Temple's bound for HeH₄⁵⁺ as a piece of the face-centred cubic lattice

Nuclei 1–5, of charges 1, 1, 2, 1, 1, are fixed at (0,1,1), (0,2,0), (1,0,1), (2,1,1) and (3,2,1), in units of 2.5/√2. An electron in ℝ³, at distances r₁, …, r₅ from them, has H = −½Δ − 1/r₁ − 1/r₂ − 2/r₃ − 1/r₄ − 1/r₅ in atomic units. We enclose its ground energy E from a trial function's mean ⟨H⟩ and variance σ².

Bounds are rounded outwards (lower ones down, upper ones up), and gaps come from the printed numbers. Each basis's ⟨H⟩ and Eckart's numerator are rounded up, and ρ and Eckart's denominator down.

The point group is C₁, and no two sites are equivalent. The distances, which the sums use unrounded, are
site | to 1 | to 2 | to 3 | to 4 | to 5 | others' charge/distance, summed | ⟨H⟩ in its 1s orbital
1 | 0 | 2.5 | 2.5 | 3.54 | 5.59 | 1.66 | −2.13
2 | 2.5 | 0 | 4.33 | 4.33 | 5.59 | 1.27 | −1.76
3 | 2.5 | 4.33 | 0 | 2.5 | 5 | 1.23 | −3.23
4 | 3.54 | 4.33 | 2.5 | 0 | 2.5 | 1.71 | −2.18
5 | 5.59 | 5.59 | 5 | 2.5 | 0 | 1.16 | −1.65

If ρ is at most the next level, then ⟨(H−E)(H−ρ)⟩ ≥ 0, so E ≥ ⟨H⟩ − σ²/(ρ − ⟨H⟩) once ⟨H⟩ < ρ. Birman–Schwinger with N Sturmian shells on each of the 5 sites and a bounded tail certifies these floors under the first three levels:
N | lowest | second | third | time
2 | −5.56 | −3.59 | −3.58 | 20 ms
4 | −3.98 | −2.42 | −2.32 | 50 ms
6 | −3.54 | −2.28 | −2.16 | 0.2 s
8 | −3.38 | −2.24 | −2.13 | 1.2 s
9 | −3.343 | −2.229 | −2.124 | 2.7 s
So take ρ = −2.23.

As a first trial function u, add up
3e^(−0.4r₃²) + 10e^(−3r₃²).
With T = −½Δ and V = T − H, normalized u has ⟨T⟩ = 1.668, ⟨V⟩ = 4.782, ‖Tu‖² = 8.81, 2⟨Tu,Vu⟩ = 27.72 and ⟨V²⟩ = 33.35. So ⟨H⟩ is in [−3.114, −3.113] and σ² = ‖Hu‖² − ⟨H⟩² ≈ 8.81 − 27.72 + 33.35 − 9.70, from unrounded integrals, is at most 4.75, which gives E ≥ −3.114 − 4.75/0.883 ≥ −8.50.

Now give each site Gaussians with exponents 0.08×2.5ʲ, j = 0–31 for s, 1–10 for p, 1–6 for d and 2–4 for f; the interval integrals take 8.7 s. Temple uses the Ritz vector, and Lehmann's bound is Temple's maximized over the basis, which grows in j or in angular momentum, whichever gives the smaller σ². The split is the percentage of σ² within 0.06 of a site, from 0.06 to 0.6, and beyond 0.6 (uncertified).
basis | size | ⟨H⟩ | σ² ≤ | split | Temple | Lehmann | its gap/(−E)
s, j≤3 | 20 | −3.022 | 3.77 | 36/54/10 | −7.79 | −5.56 | 78%
s, j≤6 | 35 | −3.229 | 3.09 | 85/14/1 | −6.33 | −4.70 | 45%
s, j≤10 | 55 | −3.235 | 0.649 | 96/1/3 | −3.89 | −3.73 | 15%
s, j≤15 | 80 | −3.2357 | 0.0891 | 75/3/22 | −3.325 | −3.321 | 2.6%
s, j≤20 | 105 | −3.2357 | 0.0297 | 23/10/67 | −3.266 | −3.261 | 0.78%
sp, j≤20 | 255 | −3.24577 | 0.00812 | 81/1/18 | −3.2538 | −3.2536 | 0.24%
sp, j≤25 | 280 | −3.24577 | 0.00221 | 31/4/65 | −3.2480 | −3.2478 | 0.063%
spd, j≤25 | 430 | −3.246086 | 0.000939 | 72/4/24 | −3.24702 | −3.24695 | 0.027%
spd, j≤31 | 460 | −3.246086 | 0.000321 | 17/12/71 | −3.24641 | −3.24634 | 0.0078%
spdf, j≤31 | 565 | −3.246107 | 0.000132 | 39/14/47 | −3.24624 | −3.24622 | 0.0035%
In the last row Temple's bound is 0.000132/1.02 ≈ 0.00013 under ⟨H⟩, and beats the Sturmian floor −3.343.

Raising the top exponent from 763 to 74506 divides σ² by 7.3 and lifts Temple's bound by 0.57, while the unrounded ⟨H⟩ moves by 3×10⁻⁵. A missing cusp costs variance in proportion to (charge × ψ)² at the site. The best ψ has |ψ| = 0.045 at {1}, |ψ| = 0.0022 at {2}, |ψ| = 1.6 at {3}, |ψ| = 0.047 at {4} and |ψ| = 0.00083 at {5}, which, counting every site, predicts shares of <1%, <1%, 100%, <1% and <1%; within 0.06 of the sites, the row s, j≤10 has <1%, <1%, 100%, <1% and <1%. In the row s, j≤6, Lehmann's vector cuts Temple's error, measured from −3.246107, 2.1-fold although only 48% of it is the wanted state; 44% is the last row's second Ritz state, at −2.21.

Leaving out some of the 565 functions moves the two unrounded bounds as follows:
left out | ⟨H⟩ rises by | Lehmann falls by
j>10 | 3.1×10⁻⁵ | 0.27
exponents up to 0.2 | 0.00018 | 0.00031
p | 0.0040 | 0.0047
d | 0.00026 | 0.00072
f | 2.1×10⁻⁵ | 0.00013
those on {1} | 0.00040 | 0.00043
those on {2} | 1.2×10⁻⁶ | 3.7×10⁻⁶
those on {3} | 0.61 | 0.50
those on {4} | 0.00045 | 0.00041
those on {5} | 5.6×10⁻⁷ | 4.0×10⁻⁶

The second level's floor from N = 2, −3.59, is under E itself and can't serve as ρ. With ρ = −2.42 from N = 4, Temple's last gap would be 0.00016 in place of 0.00013. Lehmann's method with two levels under ρ = −2.13 gives E ≥ −3.24621. Its floor for the second level, with the second Ritz value, puts that level in [−2.2087, −2.2072], which is [1.0374, 1.0391] above E. By Eckart's inequality, at most (⟨H⟩ − E)/(ρ − E) ≤ 0.00011/1.01 ≤ 0.00011 of the last Ritz vector's squared norm lies outside the true state. Altogether −3.24621 ≤ E ≤ −3.246107.